Quenched free energy of a disordered mixture of dimers and trimers on a chain

Rods of two and three sites cover part of an infinite chain without overlapping. A step adds a site, with weight u if a dimer starts there, v if a trimer does, or w if it is empty. Steps are independently of type A with u = 6 or B with u = 4, equally likely, and v = 1 and w = 1 throughout. Bound γ = lim ⟨ln Z⟩/N = −βf per step.

Bounds are rounded outwards (lower ones down, upper ones up), and the gaps between them come from the printed numbers.

The state is how many further sites are already covered, 0, 1 or 2. From the old state (row) to the new (column), the transfer matrices are A = [1 6 1; 1 0 0; 0 1 0] and B = [1 4 1; 1 0 0; 0 1 0].

By Jensen, averaging Z itself bounds γ from above: (1/2)A + (1/2)B = [1 5 1; 1 0 0; 0 1 0] has the characteristic polynomial λ³ − λ² − 5λ − 1 and top eigenvalue 2.8662, so γ ≤ 1.0530. Multiplying each type's matrix by some c > 0 only adds ⟨ln c⟩ to γ, but can improve this annealed bound (Morita). Annealing shifts the types' frequencies to 0.536 and 0.464, and c = (6, 7) counters that. It gives [13 64 13; 13 0 0; 0 13 0]/2, with eigenvalue 18.5270, and subtracting (1/2) ln 6 + (1/2) ln 7 leaves γ ≤ 1.0504. Such weights on runs of 2, 3 and 4 steps give 1.050368, 1.0503615 and 1.0503594. From below, ln Z is convex in the entries' logarithms, so each entry may be replaced by its geometric mean: [1 4.899 1; 1 0 0; 0 1 0] has eigenvalue 2.8453, and γ ≥ 1.0456.

End the product of matrices with the column e = (3, 1, 1), which doesn't change γ. A step M after the k steps W multiplies Z by a weighted mean of the ratios of WMe's components to We's, whatever came earlier. So the mean logarithms of the least and greatest ratio bound γ.
k = 0: Ae = (10, 3, 1): 1 to 10/3; Be = (8, 3, 1): 1 to 3. So ln 1 ≤ γ ≤ (1/2) ln(10/3) + (1/2) ln 3, or 0.000 ≤ γ ≤ 1.152.
k = 1: AAe = (29, 10, 3): 29/10 to 10/3; ABe = (27, 8, 3): 8/3 to 3; BAe = (23, 10, 3): 23/8 to 10/3; BBe = (21, 8, 3): 21/8 to 3. So (1/4) ln(29/10) + (1/4) ln(8/3) + (1/4) ln(23/8) + (1/4) ln(21/8) ≤ γ ≤ (1/2) ln(10/3) + (1/2) ln 3, or 1.016 ≤ γ ≤ 1.152.
k = 2: AAAe = (92, 29, 10): 29/10 to 10/3; AABe = (78, 27, 8): 8/3 to 27/10; ABAe = (86, 23, 10): 23/8 to 10/3; ABBe = (72, 21, 8): 21/8 to 8/3; BAAe = (72, 29, 10): 29/10 to 10/3; BABe = (62, 27, 8): 8/3 to 27/10; BBAe = (66, 23, 10): 23/8 to 10/3; BBBe = (56, 21, 8): 21/8 to 8/3. So 1.016 ≤ γ ≤ 1.096.
k = 3: AAAAe = (276, 92, 29): 29/10 to 92/29; AAABe = (248, 78, 27): 78/29 to 27/10; AABAe = (234, 86, 23): 23/8 to 86/27; AABBe = (206, 72, 21): 21/8 to 8/3; ABAAe = (256, 72, 29): 29/10 to 72/23; ABABe = (232, 62, 27): 62/23 to 27/10; ABBAe = (214, 66, 23): 23/8 to 22/7; ABBBe = (190, 56, 21): 21/8 to 8/3; BAAAe = (218, 92, 29): 29/10 to 92/29; BAABe = (194, 78, 27): 78/29 to 27/10; BABAe = (188, 86, 23): 23/8 to 86/27; BABBe = (164, 72, 21): 21/8 to 8/3; BBAAe = (198, 72, 29): 29/10 to 72/23; BBABe = (178, 62, 27): 62/23 to 27/10; BBBAe = (168, 66, 23): 23/8 to 22/7; BBBBe = (148, 56, 21): 21/8 to 8/3. So 1.019 ≤ γ ≤ 1.069.

Gaps are relative to the plain annealed bound's excess over the last row's midpoint, 0.0026.
k | sequences | γ ≥ | γ ≤ | gap | time
3 | 16 | 1.019 | 1.069 | 1923% | <0.01 s
4 | 32 | 1.039 | 1.069 | 1154% | <0.01 s
5 | 64 | 1.040 | 1.057 | 654% | <0.01 s
6 | 128 | 1.0470 | 1.0562 | 354% | <0.01 s
7 | 256 | 1.0470 | 1.0523 | 204% | <0.01 s
8 | 512 | 1.0492 | 1.0523 | 119% | <0.01 s
10 | 2,048 | 1.05001 | 1.05096 | 37% | <0.01 s
12 | 8,192 | 1.05024 | 1.05056 | 12% | 0.05 s
14 | 32,768 | 1.050322 | 1.050421 | 3.8% | 0.1 s
16 | 131,072 | 1.050346 | 1.050379 | 1.3% | 0.6 s
18 | 524,288 | 1.050354 | 1.050365 | 0.42% | 2 s

The periodic chain AB = [7 5 1; 1 4 1; 1 0 0] grows at 1.0637 per step, above γ. Long pure stretches, with eigenvalues 3.0644 and 2.6511, give 1.0474, below γ.